7 repelling beads joined by 11 springs

Classical beads a to g move in a plane. Each of the springs ab, ad, ae, bc, bd, be, cd, ce, cf, cg, de has the energy r²/2, and each of the 21 pairs of beads adds −ln r, r being their distance. Springs can cross. Enclose the lowest energy E₀.

Bounds are rounded outwards (lower ones down, upper ones up), the best c down, and energies in other dimensions up. Unless stated otherwise, gaps come from the printed bounds.

For any w > 0, −ln r ≥ m(w) − wr²/2 with m = (1 + ln w)/2, and equality at w = 1/r². Giving each pair a weight w leaves Σ m(w) plus a quadratic form in the positions, with the matrix Ω = L − L(w), where L is the springs' graph Laplacian and L(w) that of the weights. So Ω ⪰ 0 proves E₀ ≥ Σ m(w).

Equal weights. The degrees are 3, 4, 5, 4, 4, 1, 1, and det(λ − L) = λ(λ − 1)(λ − 5)²(λ³ − 11λ² + 33λ − 21). Its lowest nonzero root, 0.8674, must cover the eigenvalue 7w of L(w), so w = 0.1239 (rounded down) and E₀ ≥ −11.43.

Paths. There are 11, 8, 2 pairs at graph distances D = 1, 2, 3. Try w = c/D². By Cauchy–Schwarz a pair's r² is at most D times the sum of r² along a shortest path, so it loads each spring there by c/D, shared equally among such paths. The loads, divided by c, are
cf cg: 1 + 4/2 + 1/3 = 3.3333
bc cd ce: 1 + (7/3)/2 + (2/3)/3 = 2.3889
ab ad ae: 1 + (1/3)/2 + (2/3)/3 = 1.3889
bd be de: 1
Loads up to 1 keep Ω ⪰ 0, so c ≈ 0.3000. The unrounded c gives m ≈ −0.1020, −0.7951, −1.2006 and E₀ ≥ −9.89. Testing Ω directly allows c = 0.4013, for −6.83.

Free weights. E is convex in the Gram matrix of the beads, so its minimum in 6 dimensions is easy to find, and its unrounded distances give the best w, here rounded down.
pairs | D | r | w | m | r in 2D
ab ad ae | 1 | 1.172 | 0.727 | 0.3406 | 1.06–1.36
bc cd ce | 1 | 1.553 | 0.414 | 0.0591 | 1.20–1.74
bd be de | 1 | 0.905 | 1.22 | 0.5994 | 0.71–1.10
cf cg | 1 | 1.895 | 0.278 | −0.1401 | 1.89
ac | 2 | 2.512 | 0.158 | −0.4226 | 2.56
bf bg df dg ef eg | 2 | 3.226 | 0.0961 | −0.6712 | 2.94–3.59
fg | 2 | 2.306 | 0.188 | −0.3357 | 2.28
af ag | 3 | 4.179 | 0.0572 | −0.9306 | 4.23
Ω has the diagonal 0.547, 0.227, 3.044, 0.227, 0.227, 0.189, 0.189, and exact elimination finds only the positive pivots 0.547, 0.09, 0.155, 0.004, 0.001, 0.0003. So E₀ ≥ −3.93. Weights of 14 digits (<0.01 s) give −3.92, and with the best of 150 descents in 2D,
−3.92 ≤ E₀ ≤ −3.60.

Relative to the spring energy, which the virial theorem fixes at 10.5, the gap is 75% with equal weights, 60% with paths, 31% with the best c and 3.0% with free weights. The relaxed optimum spans 4 dimensions (numerically), with Σx² = 15.1, 2.66, 0.409, 0.409 along its principal axes. The trial has Σx² = 15.7, 3.20. Of the gap, from unrounded values, 0.1% is the quadratic form Ω, and the tangents lose 99.9%, led by the rows of bd (46.1%), bc (27.0%) and ab (13.7%). The best energies found in 1D (−1.94) and in 3D (−3.90) obey the same bound.